Effective mass along ∇x from the ground state's density, in a hexagonal lattice with plane group p31m

In the infinite continuum, H = −∇² + (∇²√ρ)/√ρ has ground state √ρ, where

ρ = 1 − 0.35 C₁ − 0.1 C₂
C₁ = sin(2x − y) − sin(x − 2y) − sin(x + y)
C₂ = cos 2x + cos 2y + cos(2x − 2y)

The coordinates are the phases of the reciprocal basis vectors, in which ∇² = ∂x² + ∂x∂y + ∂y². For small k along ∇x the lowest band is φ|k|². Bound φ = m/m*, which is also a mean-field condensate's superfluid fraction at this density.

Bounds are rounded outwards (lower ones down, upper ones up). Percentages come from the printed numbers.

For periodic u, the state √ρ exp(iκ(x + u)) has energy κ²J, where J = ⟨ρ|∇(x + u)|²⟩ is a mean over the cell. The best u is exact to order κ², so φ = min J. Subdividing the cell proves 0.05 ≤ ρ ≤ 1.94, so φ ≥ 0.05. By Cauchy–Schwarz, any conserved current also gives a lower bound. A uniform one gives φ ≥ 1/⟨1/ρ⟩ ≥ 0.64. At fixed x, ρ averages to 1 − 0.1 cos 2x, so the best u(x) gives the harmonic mean of that, φ ≤ 1.00.

Any u has a residual r = ∇·ρ∇(x + u), and correcting it would lower J by exactly ⟨r (−∇·ρ∇)⁻¹ r⟩. Replacing ρ there by its extremes puts the minimum between J − R/0.05 and J − R/1.94, where R = ⟨r (−∇²)⁻¹ r⟩. These 16 waves are needed, with −∇²f = tf:

wave | t | mean square
f₁ = cos(2x − y) − cos(x + y) | 3 | 1
f₂ = sin 2x | 4 | 1/2
f₃ = sin 2y + sin(2x − 2y) | 4 | 1
f₄ = cos y − cos(x − y) | 1 | 1
f₅ = sin(2x − y) + sin(x + y) | 3 | 1
f₆ = cos(3x − y) − cos(2x + y) | 7 | 1
f₇ = cos(3x − 2y) − cos(x + 2y) | 7 | 1
f₈ = cos(2x − 3y) − cos(x − 3y) | 7 | 1
f₉ = sin 3x | 9 | 1/2
f₁₀ = sin 3y + sin(3x − 3y) | 9 | 1
f₁₁ = sin(4x − 2y) + sin(2x + 2y) | 12 | 1
f₁₂ = cos(4x − y) − cos(3x + y) | 13 | 1
f₁₃ = cos(4x − 3y) − cos(x + 3y) | 13 | 1
f₁₄ = cos(3x − 4y) − cos(x − 4y) | 13 | 1
f₁₅ = sin 4x | 16 | 1/2
f₁₆ = sin 4y + sin(4x − 4y) | 16 | 1

∇x·∇C₁ = 1.5 f₁ and ∇x·∇C₂ = −2 f₂ − f₃. So u = 0 has r = −0.525 f₁ + 0.2 f₂ + 0.1 f₃ and R = 0.525²×1/3 + 0.2²×(1/2)/4 + 0.1²×1/4 ≈ 0.09938, giving −0.99 ≤ φ ≤ 0.95, which gains nothing from below. Next vary u in f₁, f₂ and f₃.

−∇·(C₁∇f₁) = (3/4) f₅ − (9/2) f₉ − (9/4) f₁₀ + 3 f₁₁
−∇·(C₂∇f₁) = −(3/2) f₆ + (3/2) f₈ + 3 f₁₂ + 3 f₁₃
−∇·(C₁∇f₂) = (1/2) f₄ + 2 f₇ − (7/2) f₁₂
−∇·(C₂∇f₂) = f₃ + 3 f₁₁ + 4 f₁₅
−∇·(C₁∇f₃) = (1/2) f₄ + 2 f₆ + 2 f₈ − (7/2) f₁₃ + (7/2) f₁₄
−∇·(C₂∇f₃) = 2 f₂ − f₃ + 3 f₁₁ + 4 f₁₆

With coefficients c₁, c₂ and c₃, J = 1 + 1.05 c₁ − 0.2 c₂ − 0.2 c₃ + 3 c₁² + 2 c₂² − 0.2 c₂c₃ + 4.1 c₃². Near its minimum, u = −0.18 f₁ + 0.05 f₂ + 0.03 f₃ has J ≈ 0.901 and
r = 0.015 f₁ + 0.006 f₂ − 0.018 f₃ + 0.014 f₄ − 0.04725 f₅ + 0.048 f₆ + 0.035 f₇ − 0.006 f₈ + 0.2835 f₉ + 0.14175 f₁₀ − 0.165 f₁₁ − 0.11525 f₁₂ − 0.09075 f₁₃ + 0.03675 f₁₄ + 0.02 f₁₅ + 0.012 f₁₆.
Then R ≈ 0.0124 (its largest parts being 36% from f₉, 18% from f₁₁ and 18% from f₁₀), so 0.65 ≤ φ ≤ 0.90. The best u has the symmetry of ∇x·∇ρ, and all such waves up to a cutoff give:

symmetrized waves in u | J ≤ | φ ≥ | φ ≤ | width/(1 − φ) | time
8 with t ≤ 4 | 0.90 | 0.68 | 0.90 | 187% | 0.9 ms
19 with t ≤ 12 | 0.889 | 0.819 | 0.887 | 58% | 0.8 ms
43 with t ≤ 25 | 0.884 | 0.866 | 0.884 | 15% | 5 ms
95 with t ≤ 52 | 0.8825 | 0.8797 | 0.8824 | 2.3% | 2 ms
210 with t ≤ 117 | 0.88210 | 0.88177 | 0.88209 | 0.27% | 14 ms
415 with t ≤ 229 | 0.882047 | 0.882024 | 0.882047 | 0.019% | 19 ms

So 1.133726 ≤ m*/m ≤ 1.133756. The table's percentages take 1 − φ as 0.117953. Second order in ρ − 1 gives 1 − 0.09938, which is provably too high, by about 16% of 1 − φ.

Changing the modulation gives:

ρ | second order | certified φ
1 − 0.175 C₁ − 0.05 C₂ | 0.975 | [0.974, 0.975]
1 − 0.1 C₂ | 0.993 | [0.992, 0.993]
1 − 0.35 C₁ | 0.908 | [0.893, 0.894]